Weighted clusters for the spin-1/2 Heisenberg model on the bilayer checkerboard lattice, J = (1, 1, 1)

Spins 1/2 sit on the infinite bilayer checkerboard lattice. Its 2D cell has four sites (A1 to A4), and A2(−1,0) is A2 shifted by (−1,0) cells. Each cell's 14 bonds form three symmetry classes:
class 1, J₁ = 1: A1–A2, A1–A2(−1,0), A1–A2(0,1), A1–A2(−1,1), A3–A4, A3–A4(1,0), A3–A4(0,−1), A3–A4(1,−1) (in a layer, making separate nets)
class 2, J₂ = 1: A1–A1(0,1), A2–A2(1,0), A3–A3(1,0), A4–A4(0,1) (in a layer, making chains)
class 3, J₃ = 1: A1–A4, A2–A3 (rungs, making dimers)
H = Σ J Sᵢ·Sⱼ counts each bond once, with ħ = 1. Bound the ground-state energy per site, e.

Bounds are rounded outwards (lower ones down, upper ones up). Unless stated otherwise, gaps and percentages come from the printed numbers.

Let c₁, c₂, c₃ be the means of ⟨S·S⟩ over each class. Then e = 2c₁ + c₂ + 0.5 c₃. Adding angular momenta shows 4c₁ + 2c₂ + c₃ ≥ −9/4 on a seven-arm star (A1, A2, A4, A1(0,1), A1(0,−1), A2(−1,0), A2(0,1), A2(−1,1)). Multiplying by 0.5 gives e ≥ −1.1250.

Any state bounds e from above. These repeat a unit along the given cell vectors, perhaps with commuting or disjoint gates on top, so that interval arithmetic can evaluate them on the infinite lattice.
optimized unit | repeated by | e ≤
four unentangled spins | (1,0) (0,1) | −0.375 + 10⁻⁶
four spins with 14 commuting gates exp(−iθSᶻSᶻ), one a bond, in local axes | (1,0) (0,1) | −0.5548
one 16-site cluster | (2,0) (0,2) | −0.5776
one 16-site cluster joined by four 4-site gates | (2,0) (0,2) | −0.6074

For Anderson's cluster bound, spread one cell's total couplings, 8 for c₁, 4 for c₂ and 2 for c₃, over the matching terms in a cluster, to make an operator W. Averaged over its symmetry copies, ⟨W⟩ = 4e in the ground state, so e ≥ λ/4 for its lowest eigenvalue λ. The weights can be tuned, and other terms added with weights that cancel over equivalent places, since neither changes that average. These are six of 50 clusters tried with tuned weights, each the best trade-off of bound and simplicity in its size range, except III, picked as a weaker contrast:
I, a class-2 bond with four of its ten neighbours: A1, A1(0,1), A2(−1,1), A2(0,1), A4, A2(−1,0)
II, A1 with its seven neighbours: A1, A4, A1(0,1), A1(0,−1), A2, A2(−1,0), A2(0,1), A2(−1,1)
III, a tetrahedron with four of its 16 neighbours: A1, A2, A1(0,−1), A2(−1,0), A3, A4, A3(−1,0), A4(0,−1)
IV, A1 with its seven neighbours and two further sites: A1, A4, A1(0,1), A1(0,−1), A4(0,1), A4(0,−1), A2, A2(−1,0), A2(0,1), A2(−1,1)
V, a triangle with ten of its 13 neighbours: A1, A2, A1(0,−1), A2(−1,0), A2(0,1), A2(0,−1), A2(−1,1), A2(−1,−1), A1(0,1), A1(0,−2), A3, A4, A4(0,−1)
VI, a class-1 square with its twelve neighbours: A1, A2, A1(1,0), A2(0,1), A3, A4, A3(0,1), A4(1,0), A1(0,1), A1(0,−1), A2(1,0), A2(−1,0), A1(1,1), A1(1,−1), A2(1,1), A2(−1,1)

The table has certified lower bounds on e, with the number of free weights in brackets. The gap is from a row's best bound to the best trial state's energy, relative to that energy's magnitude, 0.6074.
cluster | sites | bonds by class | equal weights | tuned weights | added pair terms | added four-site terms | gap | seconds
I | 6 | 5+2+1 | −0.9615 | −0.8282 (5) | −0.8225 (7) | −0.8221 (15) | 35% | 0.1
II | 8 | 8+4+1 | −0.8202 | −0.7114 (2) | none free | none free | 17% | 0.3
III | 8 | 8+4+4 | −0.8322 | none free | none free | none free | 37% | 0.2
IV | 10 | 8+6+3 | −0.9061 | −0.7109 (4) | −0.7074 (7) | −0.7049 (25) | 16% | 0.9
V | 13 | 14+7+3 | −0.7937 | −0.7031 (11) | −0.6959 (26) | not run | 15% | 5
VI | 16 | 20+8+4 | −0.8486 | −0.6992 (3) | −0.6988 (7) | not run | 15% | 23
On V, tuned weights close 49% of the gap from −0.7937 and added pair terms 3.9%. The 6 sites of I beat the 8 of III by 0.0101.

Number the sites of V from 1 to 13. Each row's terms share its weight evenly.
for | terms | equal weight | mean in a ground state of that W | tuned weight
c₁ | 1–2, 2–3 | 8/7 | −0.085 | 2.036
c₁ | 1–4, 3–4 | 8/7 | −0.105 | 1.969
c₁ | 1–5, 3–6 | 8/7 | −0.021 | 1.475
c₁ | 1–7, 3–8 | 8/7 | −0.291 | 1.475
c₁ | 5–9, 6–10 | 8/7 | −0.433 | 0.451
c₁ | 7–9, 8–10 | 8/7 | −0.032 | 0.452
c₁ | 11–12, 11–13 | 8/7 | −0.075 | 0.142
c₂ | 1–3 | 4/7 | −0.180 | 1.433
c₂ | 1–9, 3–10 | 8/7 | −0.192 | 1.451
c₂ | 2–4 | 4/7 | −0.241 | 0.503
c₂ | 5–7, 6–8 | 8/7 | −0.285 | 0.463
c₂ | 12–13 | 4/7 | −0.472 | 0.15
c₃ | 1–12, 3–13 | 4/3 | −0.382 | 1.86
c₃ | 2–11 | 2/3 | −0.626 | 0.14
Equal weights let c₁ be −0.433 on 5–9 but −0.021 on the equivalent 1–5. Tuning gives these two terms the weights 0.23 and 0.74, and both means become −0.170 in a mixture of the tuned W's lowest states. For total Sᶻ = 1/2, 3/2, 5/2, 7/2, 9/2, W's lowest levels are −2.8130, −2.8130, −2.8016, −2.7865, −2.6329, and no other sector goes below the least of them. With these rounded weights, interval Cholesky factorization proves W ≥ −2.8130, so e ≥ −0.7033. The table's −0.7031 comes from a separate certificate, with the weights tuned to seven decimals.

That optimum still tells apart operators that the lattice makes equivalent. Added terms equalize the sets (a) and (b) in turn, each the best of up to four tried, using six of the 15 further free weights.
set | added terms | mean just before its turn | weight
(a) | S·S on 1–13, 3–12 | 0.092 | 0.035
(a) | S·S on 4–11 | 0.006 | −0.501
(a) | S·S on 9–12, 10–13 | 0.100 | 0.466
(b) | S·S on 1–11, 3–11 | 0.101 | −1.144
(b) | S·S on 2–12, 2–13 | 0.126 | 0.202
(b) | S·S on 4–12, 4–13 | 0.102 | −0.038
(b) | S·S on 5–12, 6–13 | 0.123 | 0.49
(b) | S·S on 7–12, 8–13 | 0.123 | 0.49
The 14 earlier weights are now 1.741, 2.236, 1.628, 1.628, 0.333, 0.333, 0.101, 1.668, 1.574, 0.375, 0.35, 0.033, 2.03, −0.03. With this rounding, W ≥ −2.7849, so e ≥ −0.6963, a gain of 0.007. With unrounded weights, the two steps bring 40% and 60% of the gain. The table's −0.6959 comes from a separate certificate, with all 26 free weights tuned to seven decimals.

The best lower bound is the table's entry for V with added pair terms, whose certificate isn't printed. So −0.6959 ≤ e ≤ −0.6074, which is 0.2324 to 0.3209 below the unentangled state's −0.375. Diagonalizing 20 sites with periods (2,−1) (1,2) gives an uncertified −0.6499.
uncertified mean | optimum of cluster V | best trial state | difference × coefficient in e
c₁ | −0.1718 | −0.1729 | −0.0022
c₂ | −0.1226 | −0.0371 | 0.0855
c₃ | −0.4591 | −0.4493 | 0.0049
The last column adds up to 0.0882, which differs from cluster V's gap of 0.0885 owing to rounding.

Retuning cluster V, without added terms, at other values of J₃ gives these bounds, beside its uncertified means:
J₃ | e ≥ | c₁ | c₂ | c₃
0.25 | −0.5786 | −0.21 | −0.14 | −0.19
0.5 | −0.6093 | −0.20 | −0.14 | −0.29
0.75 | −0.6514 | −0.18 | −0.14 | −0.38
1.25 | −0.7628 | −0.16 | −0.13 | −0.50
1.5 | −0.8286 | −0.15 | −0.13 | −0.55
2 | −0.9735 | −0.13 | −0.11 | −0.61
Used as a trial state at another J₃, the original ground state has energy e + (0.5 c₃)(J₃ − 1), which can't be below that row's bound. Since e ≤ −0.6074, J₃ = 2 gives c₃ ≥ (−0.9735 + 0.6074)/0.5 ≥ −0.733 and J₃ = 0.25 gives c₃ ≤ (−0.5786 + 0.6074)/(−0.375) ≤ −0.076.